Six particles of charge −1 and three of charge 2 in a parabolic dot, at coupling 0.083

In the 3D continuum and in oscillator units, H = Σ (pᵢ² + rᵢ²)/2 + 0.083Σ qᵢqⱼ/rᵢⱼ, with each pair counted once, q = −1 for six particles and q = 2 for three, and no exchange symmetry imposed. Bound the lowest energy E.

Final and intermediate bounds are rounded outwards (lower ones down, upper ones up). Gaps come from the printed numbers.

1. Hall and Post's identity. Σ pᵢ² = ((Σ pᵢ)² + Σ (pᵢ − pⱼ)²)/9, and the same holds for positions. A pair has r = rᵢⱼ, −i∇ = (pᵢ − pⱼ)/2 and g = (9/2)qᵢqⱼ times the coupling. H is the centre of mass, at 3/2, plus 2/9 of a sum over pairs of h = −∇² + r²/4 + g/r, with g = 0.3735 for 15 −− pairs, 1.494 for three ++ pairs and −0.747 for 18 +− pairs. Replacing each h by its lowest level bounds E from below. That is an s level, so only s levels count here. At g = 0 the first two are 3/2 and 7/2. In the first, ⟨1/r⟩ = √(2/π), which is between 0.79788 and 0.79789, ⟨r⟩ is twice that, and 1/r has the variance 1 − 2/π < 0.3634.

2. Shared kinetic energy and Bazley. An attraction can take a share t of the kinetic energy, which makes a hydrogen atom at −g²/(4t) and leaves an oscillator scaled by √(1 − t). By Cauchy–Schwarz, a repulsion lifts the lowest level by at least g/⟨r⟩, up to the next s level (Bazley).
g = 0.3735: h ≥ 1.5 + min(0.3735/(2·0.79789), 2) ≥ 1.7340
g = 1.494: h ≥ 1.5 + min(1.494/(2·0.79789), 2) ≥ 2.4362
g = −0.747: h ≥ 1.5·√0.6 − 0.747²/(4·0.4) ≥ 0.8131
So E ≥ 3/2 + (10/3)·1.7340 + (2/3)·2.4362 + 4·0.8131 ≥ 12.156.

3. Temple's inequality. In the ground state at g = 0, h has the mean 3/2 + g√(2/π) and the variance g²(1 − 2/π). If the mean is below the second s level, the lowest is at least mean − variance/(second − mean). A repulsion only raises levels, and for an attraction, Weyl's inequality bounds the second s level by the oscillator's second plus the atom's first.
g = 0.3735: the second s level is at least 3.5, and the mean is between 1.7980 and 1.7981, so h ≥ 1.7980 − 0.3634·0.3735²/(3.5 − 1.7981) ≥ 1.7682.
g = 1.494: the second s level is at least 3.5, and the mean is between 2.6920 and 2.6921, so h ≥ 2.6920 − 0.3634·1.494²/(3.5 − 2.6921) ≥ 1.6880, and step 2's value stays.
g = −0.747: the second s level is at least 3.5·√0.74 − 0.747²/(4·0.26) ≥ 2.474, and the mean is between 0.9039 and 0.9040, so h ≥ 0.9039 − 0.3634·0.747²/(2.474 − 0.9040) ≥ 0.7747, and step 2's value stays.
So E ≥ 3/2 + (10/3)·1.7682 + (2/3)·2.4362 + 4·0.8131 ≥ 12.270.

4. A squeezed Gaussian. Any state's mean energy bounds E from above. Take the ground state without charges, and multiply the variance of each relative (Jacobi) mode by some u, which makes its energy 0.75(u + 1/u). A pair whose variance is multiplied by s has ⟨1/r⟩ = √(2/π)/√s. A like pair has its group's factor. The variance of a +− pair comes from each particle's offset from its group's centre, with the share (n − 1)/(2n) for a group of n, and the rest from the centres' separation. Take u = 1 for the five modes within the negative charges, 1 for the two modes within the positive charges and 0.8 for the motion of one sign against the other. A +− pair's variance is then multiplied by 5/12 + 1/3 + (1/4)·0.8 = 0.95.
The relative oscillators give 0.75·(5·(1 + 1) + 2·(1 + 1) + 0.8 + 1/0.8) = 12.0375, and the charges 0.083·√(2/π)·(15 + 12 − 36/√0.95) ≤ −0.6579. So E ≤ 3/2 + 12.0375 − 0.6579 ≤ 12.880.

Result: 12.270 ≤ E ≤ 12.880. Relative to the attraction in the free ground state, 18·0.166·√(2/π) ≈ 2.38, the gaps are 30.4% (shared kinetic energy and Bazley) and 25.6% (Temple). So the charges lower the energy from 27/2.

Second case. H = Σ (pᵢ² + rᵢ²)/2 + 0.11Σ qᵢqⱼ/rᵢⱼ, with each pair counted once, q = −1 for six particles and q = 2 for three, and no exchange symmetry imposed.

1. Hall and Post's identity. H is the centre of mass, at 3/2, plus 2/9 of a sum over pairs of h = −∇² + r²/4 + g/r, with g = 0.495 for 15 −− pairs, 1.98 for three ++ pairs and −0.99 for 18 +− pairs.

2. Shared kinetic energy and Bazley.
g = 0.495: h ≥ 1.5 + min(0.495/(2·0.79789), 2) ≥ 1.8101
g = 1.98: h ≥ 1.5 + min(1.98/(2·0.79789), 2) ≥ 2.7407
g = −0.99: h ≥ 1.5·√0.5 − 0.99²/(4·0.5) ≥ 0.5706
So E ≥ 3/2 + (10/3)·1.8101 + (2/3)·2.7407 + 4·0.5706 ≥ 11.643.

3. Temple's inequality.
g = 0.495: the second s level is at least 3.5, and the mean is between 1.8949 and 1.8950, so h ≥ 1.8949 − 0.3634·0.495²/(3.5 − 1.8950) ≥ 1.8394.
g = 1.98: the second s level is at least 3.5, and the mean is between 3.0798 and 3.0799, so h ≥ 3.0798 − 0.3634·1.98²/(3.5 − 3.0799) ≥ −0.3115, and step 2's value stays.
g = −0.99: the second s level is at least 3.5·√0.66 − 0.99²/(4·0.34) ≥ 2.122, and the mean is between 0.7100 and 0.7101, so h ≥ 0.7100 − 0.3634·0.99²/(2.122 − 0.7101) ≥ 0.4577, and step 2's value stays.
So E ≥ 3/2 + (10/3)·1.8394 + (2/3)·2.7407 + 4·0.5706 ≥ 11.740.

4. A squeezed Gaussian. Take u = 1 for the five modes within the negative charges, 1 for the two modes within the positive charges and 0.8 for the motion of one sign against the other. A +− pair's variance is then multiplied by 5/12 + 1/3 + (1/4)·0.8 = 0.95.
The relative oscillators give 0.75·(5·(1 + 1) + 2·(1 + 1) + 0.8 + 1/0.8) = 12.0375, and the charges 0.11·√(2/π)·(15 + 12 − 36/√0.95) ≤ −0.8719. So E ≤ 3/2 + 12.0375 − 0.8719 ≤ 12.666.

Result: 11.740 ≤ E ≤ 12.666. Relative to the attraction in the free ground state, 18·0.22·√(2/π) ≈ 3.16, the gaps are 32.4% (shared kinetic energy and Bazley) and 29.3% (Temple). So the charges lower the energy from 27/2.

Third case. H = Σ (pᵢ² + rᵢ²)/2 + 0.16Σ qᵢqⱼ/rᵢⱼ, with each pair counted once, q = −1 for six particles and q = 2 for three, and no exchange symmetry imposed.

1. Hall and Post's identity. H is the centre of mass, at 3/2, plus 2/9 of a sum over pairs of h = −∇² + r²/4 + g/r, with g = 0.72 for 15 −− pairs, 2.88 for three ++ pairs and −1.44 for 18 +− pairs.

2. Shared kinetic energy and Bazley.
g = 0.72: h ≥ 1.5 + min(0.72/(2·0.79789), 2) ≥ 1.9511
g = 2.88: h ≥ 1.5 + min(2.88/(2·0.79789), 2) ≥ 3.3047
g = −1.44: h ≥ 1.5·√0.36 − 1.44²/(4·0.64) = 0.09
So E ≥ 3/2 + (10/3)·1.9511 + (2/3)·3.3047 + 4·0.09 ≥ 10.566.

3. Temple's inequality.
g = 0.72: the second s level is at least 3.5, and the mean is between 2.0744 and 2.0745, so h ≥ 2.0744 − 0.3634·0.72²/(3.5 − 2.0745) ≥ 1.9422, and step 2's value stays.
g = 2.88: the second s level is at least 3.5, and the mean is between 3.7979 and 3.7980, which is too weak for Temple's inequality, so step 2's value stays.
g = −1.44: the second s level is at least 3.5·√0.53 − 1.44²/(4·0.47) ≥ 1.445, and the mean is between 0.3510 and 0.3511, so h ≥ 0.3510 − 0.3634·1.44²/(1.445 − 0.3511) ≥ −0.3379, and step 2's value stays.
So Temple's inequality gains nothing here.

4. A squeezed Gaussian. Take u = 1 for the five modes within the negative charges, 1 for the two modes within the positive charges and 0.74 for the motion of one sign against the other. A +− pair's variance is then multiplied by 5/12 + 1/3 + (1/4)·0.74 = 0.935.
The relative oscillators give 0.75·(5·(1 + 1) + 2·(1 + 1) + 0.74 + 1/0.74) ≤ 12.0686, and the charges 0.16·√(2/π)·(15 + 12 − 36/√0.935) ≤ −1.3060. So E ≤ 3/2 + 12.0686 − 1.3060 ≤ 12.263.

Result: 10.566 ≤ E ≤ 12.263. The gap is 36.9% of the attraction in the free ground state, 18·0.32·√(2/π) ≈ 4.60. So the charges lower the energy from 27/2.